Density-matrix conditions for a seven-site cluster with 13 bonds in the extended Hubbard model

The seven sites have one orbital each, and the 13 bonds are 1–2–3–4–5–6, 1–6, 1–7, 2–5, 2–6, 3–6, 3–7, 4–7 and 5–7. The Hamiltonian is H = −t Σ hᵢⱼ + U Σ nᵢ↑nᵢ↓ + V Σ (nᵢ − 1)(nⱼ − 1), where hᵢⱼ = Σσ (c†ᵢσ cⱼσ + h.c.) hops along a bond. Here t = 1, U = 8 and V = 3 on the bonds, so energies are in units of t.

We bound E₀, the lowest energy of this finite lattice model with six electrons and any spin, by minimizing ⟨H⟩ under conditions that every two-electron density matrix obeys. The dual solutions are verified in interval arithmetic.

Bounds are rounded outwards (lower ones down, upper ones up, after a tiny safety margin that can shift even round values). Gaps, gains and their percentages come from the printed numbers, and those marked ≤ are rounded up.

The one-electron levels are −3.759, −1.191, −0.125, 0, 1, 1.286 and 2.789, so six free electrons close a shell below a gap of 0.125. The best determinant found gives E₀ ≤ −6.767 and a Lanczos vector of spin 0 over 1225 determinants gives E₀ ≤ −7.015, a correlation energy of 0.248.

Averaged over spin rotations and the four permutations of the sites that preserve H, the one- and two-electron density matrices have 287 distinct entries, which fix ⟨H⟩ and are tied by ⟨Σnᵢ⟩ = 6 and ⟨c†c(Σnᵢ − 6)⟩ = 0. Condition D asks for ⟨A†A⟩ ≥ 0 for every combination A of products cc, which gives blocks of 28 singlet and 21 triplet pairs. Alone, it lets all 15 electron pairs take the ground state of two electrons with the one-body terms divided by 5, after the products of charges are expanded. That energy is at least −5.2300 for a singlet and −5.1838 for a triplet, so E₀ ≥ 39 + 15×(−5.2300) = −39.4500. This puts 3.21 electrons in one orbital.

Q does the same for c†c†, and G for c†c less a constant, with 49 charge and 49 spin operators. T1 and T2 ask for ⟨A†A + AA†⟩ ≥ 0 with A made of ccc or of c†cc, in which three-electron terms cancel; T2 has 343 spin-½ and 147 spin-3/2 operators. Symmetry splits the blocks further.

conditions | largest block | seconds | E₀ ≥ | gap/correlation energy
DQ | 17 | 0.1 | −30.620 | 9518%
DG | 27 | 0.2 | −8.062 | 422%
DQG | 27 | 0.2 | −8.058 | 421%
DQG + T1 | 50 | 0.4 | −7.879 | 348%
DQG + T2 terms within a bond | 44 | 0.3 | −8.056 | 420%
DQG + T2 terms on any two sites | 71 | 0.5 | −8.031 | 410%
DQG + T1 + T2 | 155 | 2.9 | −7.646 | 254%

The optima found violate the missing conditions by these lowest eigenvalues, for A with a unit vector of coefficients over distinct products of spin orbitals.

optimum | Q (singlet, triplet) | G (charge, spin) | T1 (spin ½, 3/2) | T2 (spin ½, 3/2)
D | −1.8, −1.8 | −5.5, −6.4 | −1.9, −1.9 | −6.4, −6.4
DQ | imposed | −2.0, −0.41 | −0.50, −0.50 | −2.0, −0.41
DG | −0.055, ≥ 0 | imposed | −0.11, −0.043 | −0.15, −0.066
DQG | imposed | imposed | −0.058, −0.042 | −0.090, −0.048
DQG + T1 | imposed | imposed | imposed | −0.049, −0.028

A most violated T2 operator at the DQG optimum has 4%, 57% and 39% of its weight on one, two and three sites. Of the 0.412 that T1 and T2 gain together, T1 alone brings 43% and T2 within bonds 0.5%. Taking one block out of DQG lowers its unrounded bound by 21.284 for G's charge block, 0.671 for G's spin block, 0.104 for D's singlets, 0.090 for D's triplets and 0.004 for Q's singlets, and by under 0.001 for Q's triplets. Some of the uncertified optimal moments compare with the symmetry-averaged trial state's as follows.

moment | DQ | DQG | all five | trial state
⟨n₁⟩ | 0.149 | 0.872 | 0.905 | 1.640
⟨n₂⟩ | 0.942 | 0.816 | 0.785 | 0.211
⟨n₃⟩ | 0.985 | 0.927 | 0.974 | 1.753
⟨n₄⟩ | 1.000 | 0.803 | 0.759 | 0.278
⟨n₇⟩ | 0.996 | 0.840 | 0.819 | 0.154
⟨n₁↑n₁↓⟩ | 0.000 | 0.135 | 0.148 | 0.653
⟨n₂↑n₂↓⟩ | 0.000 | 0.100 | 0.095 | 0.005
⟨n₃↑n₃↓⟩ | 0.000 | 0.202 | 0.222 | 0.758
⟨n₄↑n₄↓⟩ | 0.000 | 0.037 | 0.040 | 0.010
⟨n₇↑n₇↓⟩ | 0.000 | 0.137 | 0.127 | 0.003
⟨h₁₂⟩ | 0.444 | 0.655 | 0.652 | 0.935
⟨h₁₇⟩ | 0.114 | 0.418 | 0.455 | 0.296
⟨h₂₃⟩ | 0.059 | 0.450 | 0.450 | 0.343
⟨h₂₆⟩ | −0.116 | 0.784 | 0.795 | 0.417
⟨h₃₄⟩ | 0.003 | 0.650 | 0.668 | 0.844
⟨S₁·S₂⟩ | 0.002 | −0.125 | −0.098 | −0.102
⟨S₁·S₇⟩ | 0.000 | −0.022 | −0.049 | −0.003
⟨S₂·S₃⟩ | 0.0003 | −0.048 | −0.043 | −0.011
⟨S₂·S₆⟩ | 0.001 | −0.205 | −0.191 | −0.017
natural occupation 2 | 1.000 | 1.519 | 1.465 | 1.973
natural occupation 3 | 1.000 | 0.956 | 1.016 | 1.964
natural occupation 4 | 1.000 | 0.845 | 0.870 | 0.041
natural occupation 5 | 1.000 | 0.424 | 0.387 | 0.035

As the electron number N varies, the first three rungs give these lower bounds.

N | best determinant | trial spin | E₀ ≤ | DQ | DG | DQG | last gap/correlation energy
2 | 11.19483 | 0 | 10.51704 | 10.51703 | 10.51703 | 10.51703 | ≤0.01%
3 | 2.374 | 1/2 | 1.774 | −0.371 | 1.563 | 1.575 | 33%
4 | −3.710 | 0 | −4.692 | −10.732 | −4.890 | −4.890 | 20%
5 | −5.999 | 1/2 | −6.679 | −20.775 | −7.829 | −7.828 | 169%
6 | −6.767 | 0 | −7.015 | −30.620 | −8.062 | −8.058 | 421%
7 | −3.849 | 1/2 | −4.216 | −39.001 | −5.555 | −5.526 | 357%
8 | 2.031 | 0 | 1.170 | −22.961 | −0.092 | 0.024 | 133%